Five particles of charge −1 and four of charge 1 in a parabolic dot, at coupling 0.02

In the 3D continuum and in oscillator units, H = Σ (pᵢ² + rᵢ²)/2 + 0.02Σ qᵢqⱼ/rᵢⱼ, with each pair counted once, q = −1 for five particles and q = 1 for four, and no exchange symmetry imposed. Bound the lowest energy E.

Final and intermediate bounds are rounded outwards (lower ones down, upper ones up). Gaps come from the printed numbers.

1. Hall and Post's identity. Σ pᵢ² = ((Σ pᵢ)² + Σ (pᵢ − pⱼ)²)/9, and the same holds for positions. A pair has r = rᵢⱼ, −i∇ = (pᵢ − pⱼ)/2 and g = (9/2)qᵢqⱼ times the coupling. H is the centre of mass, at 3/2, plus 2/9 of a sum over pairs of h = −∇² + r²/4 + g/r, with g = 0.09 for ten −− pairs, 0.09 for six ++ pairs and −0.09 for 20 +− pairs. Replacing each h by its lowest level bounds E from below. That is an s level, so only s levels count here. At g = 0 the first two are 3/2 and 7/2. In the first, ⟨1/r⟩ = √(2/π), which is between 0.79788 and 0.79789, ⟨r⟩ is twice that, and 1/r has the variance 1 − 2/π < 0.3634.

2. Shared kinetic energy and Bazley. An attraction can take a share t of the kinetic energy, which makes a hydrogen atom at −g²/(4t) and leaves an oscillator scaled by √(1 − t). By Cauchy–Schwarz, a repulsion lifts the lowest level by at least g/⟨r⟩, up to the next s level (Bazley).
g = 0.09: h ≥ 1.5 + min(0.09/(2·0.79789), 2) ≥ 1.556398
g = −0.09: h ≥ 1.5·√0.95 − 0.09²/(4·0.05) ≥ 1.421519
So E ≥ 3/2 + (32/9)·1.556398 + (40/9)·1.421519 ≥ 13.35172.

3. Temple's inequality. In the ground state at g = 0, h has the mean 3/2 + g√(2/π) and the variance g²(1 − 2/π). If the mean is below the second s level, the lowest is at least mean − variance/(second − mean). A repulsion only raises levels, and for an attraction, Weyl's inequality bounds the second s level by the oscillator's second plus the atom's first.
g = 0.09: the second s level is at least 3.5, and the mean is between 1.571809 and 1.571810, so h ≥ 1.571809 − 0.3634·0.09²/(3.5 − 1.571810) ≥ 1.570282.
g = −0.09: the second s level is at least 3.5·√0.966 − 0.09²/(4·0.034) ≥ 3.380, and the mean is between 1.428190 and 1.428191, so h ≥ 1.428190 − 0.3634·0.09²/(3.380 − 1.428191) ≥ 1.426681.
So E ≥ 3/2 + (32/9)·1.570282 + (40/9)·1.426681 ≥ 13.42402.

4. A squeezed Gaussian. Any state's mean energy bounds E from above. Take the ground state without charges, and multiply the variance of each relative (Jacobi) mode by some u, which makes its energy 0.75(u + 1/u). A pair whose variance is multiplied by s has ⟨1/r⟩ = √(2/π)/√s. A like pair has its group's factor. The variance of a +− pair comes from each particle's offset from its group's centre, with the share (n − 1)/(2n) for a group of n, and the rest from the centres' separation. Take u = 1.003 for the four modes within the negative charges, 1 for the three modes within the positive charges and 0.98 for the motion of one sign against the other. A +− pair's variance is then multiplied by 0.4·1.003 + 3/8 + 0.225·0.98 = 0.9967.
The relative oscillators give 0.75·(4·(1.003 + 1/1.003) + 3·(1 + 1) + 0.98 + 1/0.98) ≤ 12.000334, and the charges 0.02·√(2/π)·(10/√1.003 + 6 − 20/√0.9967) ≤ −0.064597. So E ≤ 3/2 + 12.000334 − 0.064597 ≤ 13.43574.

Result: 13.42402 ≤ E ≤ 13.43574. Relative to the attraction in the free ground state, 20·0.02·√(2/π) ≈ 0.319, the gaps are 26.3% (shared kinetic energy and Bazley) and 3.7% (Temple). So the charges lower the energy from 27/2.

Second case. H = Σ (pᵢ² + rᵢ²)/2 + 0.06Σ qᵢqⱼ/rᵢⱼ, with each pair counted once, q = −1 for five particles and q = 1 for four, and no exchange symmetry imposed.

1. Hall and Post's identity. H is the centre of mass, at 3/2, plus 2/9 of a sum over pairs of h = −∇² + r²/4 + g/r, with g = 0.27 for ten −− pairs, 0.27 for six ++ pairs and −0.27 for 20 +− pairs.

2. Shared kinetic energy and Bazley.
g = 0.27: h ≥ 1.5 + min(0.27/(2·0.79789), 2) ≥ 1.66919
g = −0.27: h ≥ 1.5·√0.85 − 0.27²/(4·0.15) ≥ 1.26143
So E ≥ 3/2 + (32/9)·1.66919 + (40/9)·1.26143 ≥ 13.0412.

3. Temple's inequality.
g = 0.27: the second s level is at least 3.5, and the mean is between 1.71542 and 1.71543, so h ≥ 1.71542 − 0.3634·0.27²/(3.5 − 1.71543) ≥ 1.70057.
g = −0.27: the second s level is at least 3.5·√0.9 − 0.27²/(4·0.1) ≥ 3.138, and the mean is between 1.28457 and 1.28458, so h ≥ 1.28457 − 0.3634·0.27²/(3.138 − 1.28458) ≥ 1.27027.
So E ≥ 3/2 + (32/9)·1.70057 + (40/9)·1.27027 ≥ 13.1921.

4. A squeezed Gaussian. Take u = 1.01 for the four modes within the negative charges, 1 for the three modes within the positive charges and 0.93 for the motion of one sign against the other. A +− pair's variance is then multiplied by 0.4·1.01 + 3/8 + 0.225·0.93 = 0.98825.
The relative oscillators give 0.75·(4·(1.01 + 1/1.01) + 3·(1 + 1) + 0.93 + 1/0.93) ≤ 12.00425, and the charges 0.06·√(2/π)·(10/√1.01 + 6 − 20/√0.98825) ≤ −0.19954. So E ≤ 3/2 + 12.00425 − 0.19954 ≤ 13.3048.

Result: 13.1921 ≤ E ≤ 13.3048. Relative to the attraction in the free ground state, 20·0.06·√(2/π) ≈ 0.957, the gaps are 27.5% (shared kinetic energy and Bazley) and 11.8% (Temple). So the charges lower the energy from 27/2.

Third case. H = Σ (pᵢ² + rᵢ²)/2 + 0.1Σ qᵢqⱼ/rᵢⱼ, with each pair counted once, q = −1 for five particles and q = 1 for four, and no exchange symmetry imposed.

1. Hall and Post's identity. H is the centre of mass, at 3/2, plus 2/9 of a sum over pairs of h = −∇² + r²/4 + g/r, with g = 0.45 for ten −− pairs, 0.45 for six ++ pairs and −0.45 for 20 +− pairs.

2. Shared kinetic energy and Bazley.
g = 0.45: h ≥ 1.5 + min(0.45/(2·0.79789), 2) ≥ 1.78199
g = −0.45: h ≥ 1.5·√0.76 − 0.45²/(4·0.24) ≥ 1.09673
So E ≥ 3/2 + (32/9)·1.78199 + (40/9)·1.09673 ≥ 12.7103.

3. Temple's inequality.
g = 0.45: the second s level is at least 3.5, and the mean is between 1.85904 and 1.85905, so h ≥ 1.85904 − 0.3634·0.45²/(3.5 − 1.85905) ≥ 1.81419.
g = −0.45: the second s level is at least 3.5·√0.84 − 0.45²/(4·0.16) ≥ 2.891, and the mean is between 1.14095 and 1.14096, so h ≥ 1.14095 − 0.3634·0.45²/(2.891 − 1.14096) ≥ 1.09890.
So E ≥ 3/2 + (32/9)·1.81419 + (40/9)·1.09890 ≥ 12.8344.

4. A squeezed Gaussian. Take u = 1.01 for the four modes within the negative charges, 0.99 for the three modes within the positive charges and 0.9 for the motion of one sign against the other. A +− pair's variance is then multiplied by 0.4·1.01 + (3/8)·0.99 + 0.225·0.9 = 0.97775.
The relative oscillators give 0.75·(4·(1.01 + 1/1.01) + 3·(0.99 + 1/0.99) + 0.9 + 1/0.9) ≤ 12.00886, and the charges 0.1·√(2/π)·(10/√1.01 + 6/√0.99 − 20/√0.97775) ≤ −0.33875. So E ≤ 3/2 + 12.00886 − 0.33875 ≤ 13.1702.

Result: 12.8344 ≤ E ≤ 13.1702. Relative to the attraction in the free ground state, 20·0.1·√(2/π) ≈ 1.60, the gaps are 28.7% (shared kinetic energy and Bazley) and 21.0% (Temple). So the charges lower the energy from 27/2.